Classical Heisenberg spins on the hcp lattice, with J₁, J₁′, J₂, J₃ and J₄′

The infinite hcp lattice consists of the integer points (x, y, z) with x − y ≡ 0 mod 3 for even z and x − y ≡ 1 mod 3 for odd z, with metric R² = x² + xy + y² + 2z². Each site has a classical unit vector S in three dimensions, and H = Σ J Sᵢ·Sⱼ, counting each pair once, with couplings labelled by symmetry class.

class | R² | example | pairs per site
1 | 3 | (0,0,0) to (1,1,0), Δz = 0 | 3
1′ | 3 | (0,0,0) to (1,0,1), Δz = ±1 | 3
2 | 6 | (0,0,0) to (0,2,1) | 3
3 | 8 | (0,0,0) to (0,0,2) | 1
4′ | 9 | (0,0,0) to (3,0,0), Δz = 0 | 3

Bound the ground-state energy per site, E₀, for (J₁, J₁′, J₂, J₃, J₄′) = (4, 1, 1, −1, 1), (12, 13, 6, 1, −1), (5, 2, 3, 4, 2) and (3, −1, 1, −1, −1).

Decimal bounds are rounded outwards (lower ones down, upper ones up). Gaps come from the printed bounds.

The Luttinger–Tisza method relaxes |S| = 1 on every site to ⟨|S|²⟩ = 1 on average. The energy is then a quadratic form in Fourier modes, so E₀ ≥ min λ(k), where λ is the lowest eigenvalue of Λ = ½ Σ J e^(ik·r), summed over the separations r from one sublattice to another. Here k·r = ux + vy + wz, and the sublattices are those of (0,0,0) and (1,0,1). The nonzero upper entries are
Λ₁₁ = Λ₂₂ = J₁(cos(2u−v) + cos(u+v) + cos(u−2v)) + J₃ cos 2w + J₄′(cos 3u + cos(3u−3v) + cos 3v)
Λ₁₂ = (1/2)J₁′(e^(i(u+w)) + e^(i(u−w)) + e^(i(−v+w)) + e^(i(−v−w)) + e^(i(−u+v+w)) + e^(i(−u+v−w))) + (1/2)J₂(e^(i(2u−2v+w)) + e^(i(2u−2v−w)) + e^(i(2v+w)) + e^(i(2v−w)) + e^(i(−2u+w)) + e^(i(−2u−w)))

Symmetric points of the zone, with some exact eigenvalues, are:
k₁ = (0°, 0°, 0°): 3J₁ − 3J₁′ − 3J₂ + J₃ + 3J₄′, 3J₁ + 3J₁′ + 3J₂ + J₃ + 3J₄′
k₂ = (0°, 0°, 90°): 3J₁ − J₃ + 3J₄′ (×2)
k₃ = (120°, 0°, 0°): (2J₃ + 6J₄′ − 3J₁)/2 (×2)
k₄ = (60°, −60°, 0°): J₁′ + J₃ − J₁ − 3J₂ − J₄′, 3J₂ + J₃ − J₁ − J₁′ − J₄′
k₅ = (120°, 0°, 90°): (6J₄′ − 3J₁ − 2J₃)/2 (×2)
k₆ = (120°, 60°, 90°): −J₁ − J₃ − J₄′ (×2)

For (4, 1, 1, −1, 1), in terms of each class's mean C = ⟨Sᵢ·Sⱼ⟩, the energy per site is E = 12C₁ + 3C₁′ + 3C₂ − C₃ + 3C₄′ ≥ −22. A squared sum of the spins a, b, c, … of a cluster is never negative, and averaging it over the cluster's symmetry images constrains these means. Brackets give the classes of its pairs. Elaborate squares can do better than simple ones, but are listed only where they match the best bound from λ.
On the square a (0,0,0), b (1,1,0), c (−1,1,1), d (0,2,1) [ab, cd in class 1; ac, bd in 1′; ad, bc in 2], ⟨|a + b + c + d|²⟩ = 4 + 4C₁ + 4C₁′ + 4C₂, so L₁ = 1 + C₁ + C₁′ + C₂ ≥ 0.
On the rhombus a (2,−1,0), b (0,0,0), c (3,0,0), d (1,1,0) [ab, ac, ad, bd, cd in 1; bc in 4′], ⟨|a + b + c + d|²⟩ = 4 + 10C₁ + 2C₄′, so L₂ = 2 + 5C₁ + C₄′ ≥ 0.
On the centred triangle a (0,0,0), b (3,0,0), c (1,1,0), d (0,3,0) [ac, bc, cd in 1; ab, ad, bd in 4′], ⟨|a + b + c + d|²⟩ = 4 + 6C₁ + 6C₄′, so L₃ = 2 + 3C₁ + 3C₄′ ≥ 0. So E + 8 = 3L₁ + (3/2)L₂ + (1/2)L₃ + (1 − C₃) ≥ 0.
In floating point, λ = 8, 16, −4, −8, −2, −4 at the symmetric points. The least found is −8, at k₄.
Collinear spins at azimuth k·r + φ on the site at r (one φ for each sublattice), with k = (180°, 0°, 0°), φ = (0°, 180°), all at polar angle 90° (as whenever none is given), have C = (−1/3, 1/3, −1, 1, −1/3) and E = −8. So E₀ = −8. Relative to the size of the upper bound, the gaps were 175% (bonds) and 0 (squares). The lower bound used only ⟨|S|²⟩ = 1, so it holds for every mode. The uniform mode has eigenvalue 20, so at magnetization M, E ≥ −8 + 28M², and a field h ≥ 56, which adds −hM, saturates the spins.

For (12, 13, 6, 1, −1), E = 36C₁ + 39C₁′ + 18C₂ + C₃ − 3C₄′ ≥ −97.
On the tetrahedron a (1,0,−1), b (0,0,0), c (1,1,0), d (1,0,1) [bc in 1; ab, ac, bd, cd in 1′; ad in 3], ⟨|a + b + c + d|²⟩ = 4 + 2C₁ + 8C₁′ + 2C₃, so L₄ = 2 + C₁ + 4C₁′ + C₃ ≥ 0.
On the regular octahedron a (0,0,0), b (1,1,0), c (−1,2,0), d (1,0,1), e (−1,1,1), f (0,2,1) [ab, ac, bc, de, df, ef in 1; ad, ae, bd, bf, ce, cf in 1′; af, be, cd in 2], ⟨|a + b + c + d + e + f|²⟩ = 6 + 12C₁ + 12C₁′ + 6C₂, so L₅ = 1 + 2C₁ + 2C₁′ + C₂ ≥ 0. So E + 23 = L₄ + (35/2)L₅ + (1/2)(1 + C₂) + 3(1 − C₄′) ≥ 0.
Here λ = −23, 32, −20, −15, −22, −12 at the symmetric points. The least found is −23, at k₁.
Collinear spins with k = (0°, 0°, 0°), φ = (0°, 180°) have C = (1, −1, −1, 1, 1) and E = −23. So E₀ = −23. The gaps were 322% (bonds) and 0 (squares).

For (5, 2, 3, 4, 2), E = 15C₁ + 6C₁′ + 9C₂ + 4C₃ + 6C₄′ ≥ −40.
On (0,0,0), (0,2,1), (0,0,2) [ab, bc in 2; ac in 3], L₆ = ⟨|a + b + c|²⟩ = 3 + 4C₂ + 2C₃ ≥ 0.
On a (1,0,−1), b (2,−1,0), c (0,0,0), d (3,0,0), e (1,1,0), f (1,0,1) [bc, bd, be, ce, de in 1; ab, ac, ae, bf, cf, ef in 1′; ad, df in 2; af in 3; cd in 4′], ⟨|a + b + c + d + e + f|²⟩ = 6 + 10C₁ + 12C₁′ + 4C₂ + 2C₃ + 2C₄′, so L₇ = 3 + 5C₁ + 6C₁′ + 2C₂ + C₃ + C₄′ ≥ 0. So E + 13 = (13/12)L₂ + (17/12)L₃ + L₅ + (5/3)L₆ + (2/3)L₇ ≥ 0.
Here λ = 10, 17, 5/2, −10, −11/2, −11 at the symmetric points. The least found is −12.5313, at k = (60°, −60°, 64.1°). A grid of N steps along each reciprocal period misses at most B(2π/N)²/8, where B sums bounds on Λ's second derivatives in those phases. With B = 845/12, the grids N = 8, 64, 8192 (refined only where needed, in interval arithmetic) have the least λ = −12.5072, −12.5305, −12.5312, and so prove E₀ ≥ −18.0, −12.616, −12.5313, in 0.5 s.
Coplanar spins with k = (60°, −60°, 64.1°), φ = (0°, −60°) have C = (−1/3, 0.1456, −0.4368, −0.6184, −1/3) and E ≤ −12.5312. So −12.5313 ≤ E₀ ≤ −12.5312. The gaps were 219% (bonds), 3.7% (squares) and 0.00080% (Luttinger–Tisza, all from the grid and rounding).

For (3, −1, 1, −1, −1), E = 9C₁ − 3C₁′ + 3C₂ − C₃ − 3C₄′ ≥ −19.
On a (2,−1,0), b (0,0,0), c (3,0,0), d (1,1,0), e (1,0,1) [ab, ac, ad, bd, cd in 1; ae, be, de in 1′; ce in 2; bc in 4′], ⟨|a + 2b − c + d − e|²⟩ = 8 + 6C₁ − 8C₁′ + 2C₂ − 4C₄′, so L₈ = 4 + 3C₁ − 4C₁′ + C₂ − 2C₄′ ≥ 0.
On (0,0,0), (1,1,0), (−1,2,0) [all pairs in class 1], ⟨|a + b + c|²⟩ = 3 + 6C₁, so L₉ = 1 + 2C₁ ≥ 0. So E + 37/4 = (3/2)L₅ + (3/2)L₈ + (3/4)L₉ + (1 − C₃) ≥ 0.
Here λ = 5, 7, −17/2, −7, −13/2, −1 at the symmetric points. The least found is −9.0802, at k = (120°, 13.2°, 0°). With B = 199/6, the grids N = 8, 64, 8192 have the least λ = −9.0711, −9.0711, −9.080197, and so prove E₀ ≥ −11.7, −9.112, −9.0802, in 0.5 s.
Coplanar spins with k = (120°, 13.2°, 0°), φ = (0°, 60°) have C = (−0.47729, 0.12303, −0.29147, 1, 0.84701) and E ≤ −9.0801. So −9.0802 ≤ E₀ ≤ −9.0801. The gaps were 109% (bonds), 1.9% (squares) and 0.0011% (Luttinger–Tisza, all from the grid and rounding).